The second D° level of four bosons on a centre of charge 6, by projecting the repulsion

Four identical spinless bosons of unit mass and charge −1 move around a fixed charge Z = 6. In the continuum and in atomic units, H = Σᵢ(pᵢ²/2 − 6/rᵢ) + Σᵢ<ⱼ 1/rᵢⱼ. The sector D° has L = 2 and odd parity, with multiplets at E₁ ≤ E₂ ≤ …. Enclose E₂.

Bounds and ranges are rounded outwards (lower ends down, upper ends up), with the blocks' levels rounded down. The shares kept and each step's gap come from the printed numbers.

Without repulsion the orbitals lie at −18/n², and D° begins with 1s²2p3d at −42.5; 1s²2p4d at −41.625; 1s²2p5d at −41.22. So E₂ ≥ −41.625. As Z → ∞ the second level becomes 1s²2p4d. The hydrogenic Slater integrals of 1s²2p4d, in units of Z, are F⁰ = 5/8 for 1s²; F⁰ = 59/243, G¹ = 112/2187 for 1s2p; F⁰ = 121973/1953125, G² = 32192/48828125 for 1s4d; F⁰ = 14233/236196, F² = 773/59049, G¹ = 19120/1594323, G³ = 3920/531441 for 2p4d.

For a projector P on pair functions, Cauchy–Schwarz gives 1/r₁₂ ≥ P(P r₁₂ P)⁻¹P (Bazley). With a single function this replaces ⟨1/r₁₂⟩ by 1/⟨r₁₂⟩. At Z = 6 the six pairs of 1s²2p4d D° are:
pair | number | ⟨1/r₁₂⟩ | ⟨r₁₂⟩ | share kept
1s² S | 1 | F⁰ = 3.750 | 0.3646 | 73%
1s2p P° | 2 | F⁰ + G¹/3 = 1.559 | 0.8514 | 75%
1s4d D | 2 | F⁰ + G²/5 = 0.3755 | 3.510 | 76%
2p4d D° | 1 | F⁰ − F²/5 − G¹/5 + 3G³/35 = 0.3352 | 3.632 | 82%
Summed over pairs, that keeps 5.94 of a repulsion of 7.95.

Let P cover all pairs from 1s, 2p, 3d–4d, so that a boson outside this set feels no repulsion. Lower all omitted orbitals of each l to the first of them, written for instance ≥3p (Fox). This comparison Hamiltonian splits into blocks. The inner block, with all four in the set, has 27 states, starting at −35.920 and −35.398. The others have infinitely degenerate levels. Here are the lowest few, one for each symmetry of the core, which is named by its largest component:
1s²3d D + ≥3p: −34.150 − 18/9 ≥ −36.150
1s²2p P° + ≥5d: −35.391 − 18/25 ≥ −36.111
1s² S + ≥3p, ≥5d: −33.247 − 18/9 − 18/25 ≥ −35.967
The first undercuts −35.398, so E₂ ≥ −36.150.

Next we add hydrogenic shells or compact orbitals r^(l+j) exp(−12r), j = 0, 1, …, whose one-boson levels are also replaced by lower bounds. Compact (1,1) means one s and one p in all. At each step E₂ lies above the lesser of the two block columns, and below full CI in the same orbitals, all verified in interval arithmetic. Gaps are relative to 6.967, the best CI energy's rise above −41.625, and times leave out the integrals and the other moves.
step | added | states | inner block's second level | lowest other block | CI | gap | seconds | other moves tried, and their gaps
1 | 1s, 2p, 3d–4d | 27 | −35.398 | D + ≥3p at −36.150 | −33.268 | 41% | 0.09 | –
2 | 3p, 5d–6d | 358 | −35.669 | P° + ≥7d at −35.738 | −34.439 | 19% | 0.2 | compact (1,1): 32%
3 | compact (1,1) | 716 | −35.107 | P° + ≥7d at −35.175 | −34.512 | 9.5% | 0.1 | 7d: 18%
4 | compact (2,2,1) | 2020 | −34.894 | P° + ≥7d at −34.962 | −34.592 | 5.3% | 0.4 | 7d: 8.5%
5 | compact (3,3,2,1) | 6530 | −34.807 | P° + ≥7d at −34.874 | −34.628 | 3.5% | 0.9 | 7d: 4.3%
6 | 7d | 9009 | −34.807 | P° + ≥8d at −34.788 | −34.628 | 2.6% | 1 | compact (5,4,3,2): 2.7%
7 | compact (5,4,3,2) | 22368 | −34.765 | P° + ≥8d at −34.746 | −34.645 | 1.7% | 3.1 | 4p, 8d: 2.3%; 4f: 2.6%
8 | compact (7,6,5,4,3) | 128788 | −34.725 | P° + ≥8d at −34.706 | −34.658 | 0.96% | 22 | 4p, 8d: 1.5%; 4f: 1.7%
Step 2 moves the limiting block's ≥3p to ≥4p, worth 18(1/9 − 1/16) = 0.875, and the bound, now set by P° + ≥7d, gains 0.412. Step 6 moves the limiting block's ≥7d to ≥8d, worth 18(1/49 − 1/64) = 0.0861, and the bound, now set by the inner block, gains 0.067. Thus −34.725 ≤ E₂ ≤ −34.658, from step 8.

These diagnostics are uncertified, and use unrounded values. The last CI state's repulsion of 5.98 comes mainly from the pair symmetries below. The fourth column is the share that the projection misses in each step's own CI state. The last is how far the second inner level, whichever state that then is, falls if this symmetry's repulsion is dropped.
symmetry | pairs | repulsion | missed at steps 1–8 | fall
S | 1.00 | 3.44 | 27%, 26%, 6.4%, 3.0%, 2.1%, 2.1%, 1.7%, 1.2% | 3.56
P° | 2.00 | 1.95 | 24%, 7.9%, 4.9%, 2.5%, 1.3%, 1.2%, 0.81%, 0.37% | 2.51
D | 2.00 | 0.401 | 21%, 0.76%, 0.73%, 0.65%, 0.51%, 0.51%, 0.41%, 0.25% | 0.536
D° | 1.00 | 0.181 | 16%, 1.9%, 1.9%, 1.8%, 1.8%, 1.8%, 1.7%, 1.6% | 0.203
In all 0.051 is missed, 78% of it in S pairs, against a last gap of 0.067. Traces aside, the CI state (in brackets, the inner block's) has 1.999 (1.999) s, 1.001 (1.001) p and 1.000 (1.000) d bosons, and in unscreened orbitals it includes 55% (56%) 1s²2p5d, 14% (12%) 1s²3p5d, 8.3% (8.7%) 1s²2p3d and 7.2% (6.7%) 1s²2p6d.

A core with L = 0 and even parity can't couple with a free boson to D°. The D° continuum starts at the lowest P° level of three bosons, which a separate calculation puts in [−34.370, −34.369]. So E₂ is bound by 0.288 to 0.356. Step 8's other eigenvalues put E₁ in [−34.976, −34.905]. With the inner block's next level in place of its second, the best step gives only E₃ ≥ −34.706, which proves no gap above E₂.

Beyond first order, Δ = E₂ + (37/32)Z² − 1.32578Z lies in [−1.055, −0.987]. Projection and CI at other charges give:
Z = 4 (1s, 2p–4p, 3d–10d, 4f–5f + 14 compact): E₂ in [−14.255, −14.178], Δ in [−1.059, −0.981]
Z = 10 (1s, 2p–3p, 3d–6d + 25 compact): E₂ in [−103.501, −103.347], Δ in [−1.134, −0.979]